Free fermions in disguise: an open chain of ten spins with multi-spin terms

Each site has a spin ½ with Pauli matrices X, Y, Z, and a string is a product of these. Enclose the lowest eigenvalue E₀ of
  (a) H = −X₁ − Z₁X₂ − Z₁Z₂X₃ − Z₂Z₃X₄ − Z₃Z₄X₅ − Z₄Z₅X₆ − Z₅Z₆X₇ − Z₆Z₇X₈ − Z₇Z₈X₉ − Z₇Z₈Z₉X₁₀
  (b) H = −X₁ − Z₁X₂ − 3Z₁Z₂X₃ − 2Z₂Z₃X₄ − Z₃Z₄X₅ − 3Z₄Z₅X₆ − 2Z₅Z₆X₇ − 3Z₆Z₇X₈ − Z₇Z₈X₉ − 2Z₇Z₈Z₉X₁₀
  (c) H = −X₁ − 2Z₁X₂ − 2Z₁Z₂X₃ − Z₂Z₃X₄ − Z₃Z₄X₅ − 2Z₄Z₅X₆ − Z₅Z₆X₇ − 2Z₆Z₇X₈ − 2Z₇Z₈X₉ − 2Z₇Z₈Z₉X₁₀

Bounds, including intermediate ones, are rounded outwards (lower ones down, upper ones up). Percentages come from the rounded numbers as printed.

(a) A sum Σ aP of mutually anticommuting strings squares to Σ a², so it is at least −√(Σ a²). Splitting the terms into such groups,
  −X₁ − Z₁X₂ − Z₁Z₂X₃ ≥ −√(1 + 1 + 1) = −√3
  −Z₂Z₃X₄ − Z₃Z₄X₅ − Z₄Z₅X₆ ≥ −√(1 + 1 + 1) = −√3
  −Z₅Z₆X₇ − Z₆Z₇X₈ − Z₇Z₈X₉ − Z₇Z₈Z₉X₁₀ ≥ −√(1 + 1 + 1 + 1) = −2
and E₀ ≥ −2 − 2√3 ≥ −5.4642.

Among earlier terms, the j-th anticommutes with just those from number k on, where k = 1, 1, 2, 3, 4, 5, 6, 7, 7 for j = 2 to 10. As k never falls, the anticommutation graph is a unit interval graph, with no claw and no chordless cycle beyond triangles. By the theorem of Fendley and of Elman, Chapman and Flammia, the levels are then all the sums Σ ±ε, where the 1/ε² are the roots of Q(u), the sum over commuting subsets of terms of Π(−u·coefficient²). Let Qⱼ be Q for the first j terms. A subset either omits the j-th term or omits its neighbours. From Q₀ = 1,
  Q₁ = Q₀ − uQ₀ = 1 − u
  Q₂ = Q₁ − uQ₀ = 1 − 2u
  Q₃ = Q₂ − uQ₀ = 1 − 3u
  Q₄ = Q₃ − uQ₁ = 1 − 4u + u²
  Q₅ = Q₄ − uQ₂ = 1 − 5u + 3u²
  Q₆ = Q₅ − uQ₃ = 1 − 6u + 6u²
  Q₇ = Q₆ − uQ₄ = 1 − 7u + 10u² − u³
  Q₈ = Q₇ − uQ₅ = 1 − 8u + 15u² − 4u³
  Q₉ = Q₈ − uQ₆ = 1 − 9u + 21u² − 10u³
  Q₁₀ = Q₉ − uQ₆ = 1 − 10u + 27u² − 16u³
So x = ε² is a root of x³ − 10x² + 27x − 16:
  0.9 < ε < 0.91, where it goes from about −0.16 to 0.069
  1.82 < ε < 1.83, where it goes from about 0.058 to −0.17
  2.41 < ε < 2.42, where it goes from about −0.59 to 0.0080

Hence E₀ ≥ −0.91 − 1.83 − 2.42 = −5.16 and E₀ ≤ −5.130, with a gap of at least 1.8 to the next distinct level. Numerically (uncertified) E₀ ≈ −5.1494, so the first bound was 6.1% too low.

(b) Grouping the terms,
  −X₁ − Z₁X₂ ≥ −√(1 + 1) = −√2
  −3Z₁Z₂X₃ − 2Z₂Z₃X₄ − Z₃Z₄X₅ ≥ −√(9 + 4 + 1) = −√14
  −3Z₄Z₅X₆ − 2Z₅Z₆X₇ − 3Z₆Z₇X₈ ≥ −√(9 + 4 + 9) = −√22
  −Z₇Z₈X₉ − 2Z₇Z₈Z₉X₁₀ ≥ −√(1 + 4) = −√5
and E₀ ≥ −√2 − √5 − √14 − √22 ≥ −12.0824.

From Q₀ = 1,
  Q₁ = Q₀ − uQ₀ = 1 − u
  Q₂ = Q₁ − uQ₀ = 1 − 2u
  Q₃ = Q₂ − 9uQ₀ = 1 − 11u
  Q₄ = Q₃ − 4uQ₁ = 1 − 15u + 4u²
  Q₅ = Q₄ − uQ₂ = 1 − 16u + 6u²
  Q₆ = Q₅ − 9uQ₃ = 1 − 25u + 105u²
  Q₇ = Q₆ − 4uQ₄ = 1 − 29u + 165u² − 16u³
  Q₈ = Q₇ − 9uQ₅ = 1 − 38u + 309u² − 70u³
  Q₉ = Q₈ − uQ₆ = 1 − 39u + 334u² − 175u³
  Q₁₀ = Q₉ − 4uQ₆ = 1 − 43u + 434u² − 595u³
So x = ε² is a root of x³ − 43x² + 434x − 595:
  1.27 < ε < 1.28, where it goes from about −2.7 to 5.0
  3.58 < ε < 3.59, where it goes from about 9.4 to −3.2
  5.33 < ε < 5.34, where it goes from about −42 to 2.9

Hence E₀ ≥ −1.28 − 3.59 − 5.34 = −10.21 and E₀ ≤ −10.180, with a gap of at least 2.54 to the next distinct level. Numerically E₀ ≈ −10.2002, so the first bound was 18% too low.

(c) Grouping the terms,
  −X₁ − 2Z₁X₂ − 2Z₁Z₂X₃ ≥ −√(1 + 4 + 4) = −3
  −Z₂Z₃X₄ − Z₃Z₄X₅ − 2Z₄Z₅X₆ ≥ −√(1 + 1 + 4) = −√6
  −Z₅Z₆X₇ − 2Z₆Z₇X₈ − 2Z₇Z₈X₉ − 2Z₇Z₈Z₉X₁₀ ≥ −√(1 + 4 + 4 + 4) = −√13
and E₀ ≥ −3 − √6 − √13 ≥ −9.0551.

From Q₀ = 1,
  Q₁ = Q₀ − uQ₀ = 1 − u
  Q₂ = Q₁ − 4uQ₀ = 1 − 5u
  Q₃ = Q₂ − 4uQ₀ = 1 − 9u
  Q₄ = Q₃ − uQ₁ = 1 − 10u + u²
  Q₅ = Q₄ − uQ₂ = 1 − 11u + 6u²
  Q₆ = Q₅ − 4uQ₃ = 1 − 15u + 42u²
  Q₇ = Q₆ − uQ₄ = 1 − 16u + 52u² − u³
  Q₈ = Q₇ − 4uQ₅ = 1 − 20u + 96u² − 25u³
  Q₉ = Q₈ − 4uQ₆ = 1 − 24u + 156u² − 193u³
  Q₁₀ = Q₉ − 4uQ₆ = 1 − 28u + 216u² − 361u³
So x = ε² is a root of x³ − 28x² + 216x − 361:
  1.51 < ε < 1.52, where it goes from about −2.2 to 0.92
  3.15 < ε < 3.16, where it goes from about 2.4 to −0.37
  3.96 < ε < 3.97, where it goes from about −3.0 to 3.1

Hence E₀ ≥ −1.52 − 3.16 − 3.97 = −8.65 and E₀ ≤ −8.620, with a gap of at least 3.02 to the next distinct level. Numerically E₀ ≈ −8.6407, so the first bound was 4.8% too low.